A moment hierarchy for spins 1 on a ring of 14 with third-neighbour bonds

All 14 sites have spin s = 1. H = Σ J Sᵢ·Sⱼ over 28 bonds:
J = 1 on the path 1–2–…–14, 1–4, 1–12, 1–14, 2–5, 2–13, 3–6, 3–14, 4–7, 5–8, 6–9, 7–10, 8–11, 9–12, 10–13, 11–14
It has 4,782,969 states and 28 site symmetries. Enclose its ground-state energy E₀.

Bounds, including those in the coupled state's steps, are rounded outwards (lower ones down, upper ones up). Gaps and percentages come from the printed bounds.

Luttinger–Tisza. The matrix J has det(x − J) = (x + 4)(x − 4)(x³ − 2x² − x + 1)²(x³ + 2x² − x − 1)². Its lowest eigenvalue is −4, so J + μ ⪰ 0 for μ = 4. Then H + ½Σ μSᵢ² is a sum of squares, and E₀ ≥ −½Σ μ s(s+1) = −½(14×4×2) ≥ −56.000. With s² instead, unentangled states have ⟨H⟩ ≥ −28.000.

Or split H into solvable pieces and their symmetry images, and add up the minima. S(A) sums the spins on the sites A:
  0.5 S₁·S(2,4,12,14) ≥ −0.5×1×(4 + 1) = −2.5 [14 images]
Pairs in several pieces get their full J: 2×0.5 = 1 on 1–2, 1–4 (and pairs equivalent by symmetry). So E₀ ≥ −14×2.5 = −35. Luttinger–Tisza's optimum would make 0.5 S₁·S(2,4,12,14) ≈ −4.0, below its minimum.

From above, couple spins of sizes a and b to c (a ⊗ b → c), step by step. In a coupled state Sᵢ acts as gᵢS(A) (projection theorem), with g = 1 at first. Joining A to B adds the energy K times the product S(A)·S(B), where K = Σ J gᵢgⱼ over the bonds between them:
  Align S(2,4,6,14) to 4: g = 1/4.
  Align S(5,7,9,11) to 4: g = 1/4.
  S(2,4,6,14) with S₃, 4 ⊗ 1 → 3: product (12 − 20 − 2)/2 = −5, K = 4×1×(1/4) = 1, energy −5; g scales by (20 − 5)/12 = 5/4 and −1/4.
  S(2,3,4,6,14) with S₁₂, 3 ⊗ 1 → 4: product (20 − 12 − 2)/2 = 3, K = 0, energy 0; g scales by (12 + 3)/20 = 3/4 and 1/4.
  S₁ with S(2,3,4,6,12,14), 1 ⊗ 4 → 3: product (12 − 2 − 20)/2 = −5, K = 3×1×(15/64) + 1×(1/4) = 61/64, energy −305/64; g scales by (2 − 5)/12 = −1/4 and 5/4.
  S(1,2,3,4,6,12,14) with S₁₀, 3 ⊗ 1 → 4: product (20 − 12 − 2)/2 = 3, K = 0, energy 0; g scales by (12 + 3)/20 = 3/4 and 1/4.
  S(1,2,3,4,6,10,12,14) with S₁₃, 4 ⊗ 1 → 3: product (12 − 20 − 2)/2 = −5, K = 2×1×(225/1024) + 1×(1/4) + 1×(15/64) = 473/512, energy −2365/512; g scales by (20 − 5)/12 = 5/4 and −1/4.
  S(1,2,3,4,6,10,12,13,14) with S₈, 3 ⊗ 1 → 4: product (20 − 12 − 2)/2 = 3, K = 0, energy 0; g scales by (12 + 3)/20 = 3/4 and 1/4.
  S(1,2,3,4,6,8,10,12,13,14) with S(5,7,9,11), 4 ⊗ 4 → 0: product (0 − 20 − 20)/2 = −20, K = 7×1×(3375/16384)×(1/4) + 4×1×(1/4)×(1/4) + 3×1×(15/64)×(1/4) + 2×1×(225/1024)×(1/4) > 0.896133, energy < −17.9226.
So E₀ ≤ −5 − 305/64 − 2365/512 − 17.9226 < −32.307, with S = 0.

Matrix-product states of spin 0 keeping 10, 30, 100 and 300 multiplets (4 s) certify E₀ ≤ −33.519, −33.742, −33.752 and −33.752. From below, minimize ⟨H⟩ over moments that obey ⟨O†O⟩ ≥ 0 for O in a growing span of operators, and two commutator conditions that any ground state meets. Quadratics are Sᵢ·Sⱼ, Sᵢ×Sⱼ and the symmetric traceless tensors SᵢᵃSⱼᵇ (also with i = j). Gaps are relative to the best trial energy, −33.752:
  the identity and the 14 spins, which is Luttinger–Tisza with the best μ (7 moments, <0.1 s): E₀ ≥ −56.000, gap 66%
  + quadratics on the 28 bonds (78 moments, 0.1 s): E₀ ≥ −34.359, gap 1.8%
  + quadratics on 70 pairs within distance 2 (189 moments, 0.3 s): E₀ ≥ −33.892, gap 0.41%
  + quadratics on all 91 pairs (194 moments, 0.4 s): E₀ ≥ −33.890, gap 0.41%
  + ⟨[H, Sᵢ·Sⱼ×Sₖ]⟩ = 0 (194 moments, 0.3 s): no gain at this precision
  + ⟨[O†, [H, O]]⟩ ≥ 0 (194 moments, 1 s): E₀ ≥ −33.842, gap 0.27%
  + Sᵢ(Sⱼ·Sₖ) and Sᵢ·Sⱼ×Sₖ on connected sites (1610 moments, 11 s): E₀ ≥ −33.768, gap 0.047%
So −2.4120 ≤ E₀/14 ≤ −2.4108. Entanglement gains at least −28 + 33.752 = 5.752, and the enclosure's width, 0.016, is 0.28% of that.

The quadratics gain 22.11 in reaching −33.890. That bound falls to −35.368 (7% of the gain lost) without Sᵢ·Sⱼ, falls to −41.344 (34% of the gain lost) without Sᵢ×Sⱼ and barely changes without the tensors.

Uncertified mean ⟨Sᵢ·Sⱼ⟩ in the last relaxation (trial state in brackets):
  distance 1: −1.220 (−1.220) on 14 pairs like 1–2, −1.192 (−1.191) on 14 pairs like 1–4
  distance 2: 0.964 (0.964) on 14 pairs like 1–3, 0.922 (0.922) on 14 pairs like 1–5, 0.882 (0.883) on 14 pairs like 1–7
  distance 3: −0.907 (−0.910) on 14 pairs like 1–6, −0.897 (−0.899) on 7 pairs like 1–8
The pieces' gap of 3.7% arises as the trial state's unrounded correlations give 0.5 S₁·S(2,4,12,14) ≈ −2.41 against −2.5.

With ⟨H⟩ at most the trial energy, quadratics and commutators certify that in any ground state ⟨Sᵢ·Sⱼ⟩, averaged over the 14 pairs like 1–4, is in [−1.212, −1.171], below the unentangled limit −1. Likewise S(S+1) ≤ 0.4, so the total spin is 0. As no loop is frustrated, Lieb–Mattis agrees.